Cutting a C₂₂H₁₄ hydrocarbon with four hexagons and one heptagon into fragments: lower bounds in the Hubbard model

The molecule is C₂₂H₁₄, with the SMILES C1=C2C=CC3=CC=CC=C3C2=CC2=CC=CC3=CC=CC1=C23. Its 22 carbons, numbered in that order, have one π orbital each, and the 26 bonds are 1–2–…–22, 1–21, 2–11, 5–10, 13–22 and 17–22. The Hamiltonian is H = −t Σ hᵢⱼ + U Σ nᵢ↑nᵢ↓, where hᵢⱼ = Σσ (c†ᵢσ cⱼσ + h.c.) hops along a bond. Here t = 1 and U = 2, so energies are in units of t.

We bound E₀, the lowest energy of this finite lattice model with 22 π electrons, using interacting pieces of at most seven atoms.

Bounds are rounded outwards (lower ones down, upper ones up), unless marked “about”. Gaps and percentages come from the printed numbers.

From above, the best determinant found, which breaks spin symmetry with |n↑ − n↓| up to 0.40, gives −19.570 and a matrix-product state of bond dimension 300 gives E₀ ≤ −20.960, with a hopping energy of −29.1. For a lower bound, put xᵢ = nᵢ − 1 and qᵢ = xᵢ²/2. Since Σxᵢ = 0, the on-site terms equal 2Σqᵢ, and any multiple μΣxᵢ can be subtracted. If H is cut into pieces, E₀ is at least the sum of their lowest eigenvalues, each taken over all electron numbers N and spins S (Anderson's bound).

Start with the hexagons and heptagons. Each term is shared equally among those of the five pieces that contain it. Here μ = 0. Like pieces share a row.

piece | how many | N, S | energy ≥
−(h₁₂ + h₁,₂₁ + h₁₁,₁₂ + h₁₂,₁₃) − (1/2)(h₂,₁₁ + h₁₃,₂₂ + h₂₁,₂₂) + 2(q₁ + q₁₂) + q₂ + q₁₁ + q₁₃ + q₂₁ + (2/3)q₂₂ | 1 | 6, 0 | −5.176
−(h₂₃ + h₃₄ + h₄₅ + h₁₀,₁₁) − (1/2)(h₂,₁₁ + h₅,₁₀) + q₂ + q₅ + q₁₀ + q₁₁ + 2(q₃ + q₄) | 1 | 6, 0 | −5.132
−(h₅₆ + h₆₇ + h₇₈ + h₈₉ + h₉,₁₀) − (1/2)h₅,₁₀ + q₅ + q₁₀ + 2(q₆ + q₇ + q₈ + q₉) | 1 | 6, 0 | −5.221
−(h₁₃,₁₄ + h₁₄,₁₅ + h₁₅,₁₆ + h₁₆,₁₇) − (1/2)(h₁₃,₂₂ + h₁₇,₂₂) + q₁₃ + q₁₇ + 2(q₁₄ + q₁₅ + q₁₆) + (2/3)q₂₂ | 2 | 6, 0 | −4.785

So E₀ ≥ −5.176 − 5.132 − 5.221 − 2×4.785 = −25.099. The pieces' ground states disagree: ⟨h₂,₁₁⟩ is 0.76 in {2, 3, 4, 5, 10, 11} but 0.98 in {1, 2, 11, 12, 13, 21, 22} (the trial state has 0.85), and ⟨q₂₂⟩ is 0.192 in {13, 14, 15, 16, 17, 22} but 0.221 in {1, 2, 11, 12, 13, 21, 22} (the trial state has 0.198). Moving a little of a term to the piece where it contributes the higher energy raises the sum.

The next table tunes the shares, then adds a free-electron piece that spans the whole graph (its minimum is −Σ|one-electron levels|), and then lets overlapping pieces trade terms Sᵢ·Sⱼ, xᵢxⱼ and longer hops that cancel in the sum. Each entry has its own tuned μ.

pieces | how many | atoms in each | equal | tuned | free piece | trades | gap/hopping energy | seconds
bonds | 26 | 2 | −42.18 | −42.16 | −27.93 | −27.93 | 24% | 7.5
stars (an atom and its neighbours) | 22 | 3–4 | −26.17 | −24.10 | −23.91 | −23.76 | 9.6% | 10
connected triples | 38 | 3 | −28.88 | −27.40 | −24.91 | −24.82 | 13% | 24
hexagons and heptagons | 5 | 6–7 | −25.00 | −24.94 | −23.50 | −23.29 | 8.0% | 51
connected sets of four | 64 | 4 | −29.26 | −23.77 | −23.62 | −22.77 | 6.2% | 230
bonds with all their neighbours | 26 | 4–6 | −26.25 | −23.50 | −23.36 | −22.03 | 3.7% | 120

For the bonds with all their neighbours, the three steps remove 52%, 3% and 25% of the equal shares' gap. The connected sets of four end above the hexagons and heptagons, although the latter have up to seven atoms. Without the free piece, the tuned bonds do worse than simply dropping U, which gives about −30.55.

Here is a whole certificate on the hexagons and heptagons, with the shares from the column “free piece” rounded. Here μ = 0. A piece's slack is its mean in the trial state less its bound.

piece | copies | N, S | energy ≥ | slack
−0.5(h₁₂ + h₁,₂₁ + h₁₂,₁₃) − 0.4h₂,₁₁ − 0.6h₁₁,₁₂ − 0.3(h₁₃,₂₂ + h₂₁,₂₂) + 2(q₁ + q₁₁ + q₁₂) + 1.1q₂ + 0.9(q₁₃ + q₂₁) + 1.4q₂₂ + 0.1(x₁ + x₂₂) | 1 | 7, 1/2 | −1.979 | 0.635
−0.5(h₂₃ + h₄₅) − 0.1(h₂,₁₁ + h₁₀,₁₁) − 0.8h₃₄ − 0.2h₅,₁₀ + 0.9q₂ + 2(q₃ + q₄) + 1.2q₅ + 0.7q₁₀ | 1 | 6, 0 | −1.628 | 0.396
−0.5h₅₆ − 0.1h₅,₁₀ − 0.9(h₆₇ + h₈₉) − h₇₈ − 0.4h₉,₁₀ + 0.8q₅ + 2(q₆ + q₇ + q₈ + q₉) + 1.3q₁₀ | 1 | 6, 0 | −3.066 | 0.238
−0.6h₁₃,₁₄ − 0.1(h₁₃,₂₂ + h₁₇,₂₂) − 0.9h₁₄,₁₅ − h₁₅,₁₆ − 0.5h₁₆,₁₇ + 1.1q₁₃ + 2(q₁₄ + q₁₅ + q₁₆) + q₁₇ + 0.3q₂₂ | 1 | 6, 0 | −2.593 | 0.292
−0.5h₁₇,₁₈ − 0.1(h₁₇,₂₂ + h₂₁,₂₂) − h₁₈,₁₉ − 0.9h₁₉,₂₀ − 0.6h₂₀,₂₁ + q₁₇ + 2(q₁₈ + q₁₉ + q₂₀) + 1.1q₂₁ + 0.3q₂₂ | 1 | 6, 0 | −2.593 | 0.291
−0.5(h₁₂ + h₁,₂₁ + h₂₃ + h₂,₁₁ + h₄₅ + h₅₆ + h₁₂,₁₃ + h₁₆,₁₇ + h₁₇,₁₈) − 0.2h₃₄ − 0.7h₅,₁₀ − 0.1(h₆₇ + h₈₉ + h₁₄,₁₅ + h₁₉,₂₀) − 0.6(h₉,₁₀ + h₁₃,₂₂ + h₂₁,₂₂) − 0.9h₁₀,₁₁ − 0.4(h₁₁,₁₂ + h₁₃,₁₄ + h₂₀,₂₁) − 0.8h₁₇,₂₂ − 0.1(x₁ + x₂₂) | 1 | free | −11.750 | 0.798

So E₀ ≥ −1.979 − 1.628 − 3.066 − 2.593 − 2.593 − 11.750 = −23.609. The slacks add up to 2.650, which is this certificate's gap up to rounding, and 30% of that lies in the free piece. The best entry in the table of all the cuts gives −22.03 ≤ E₀ ≤ −20.960.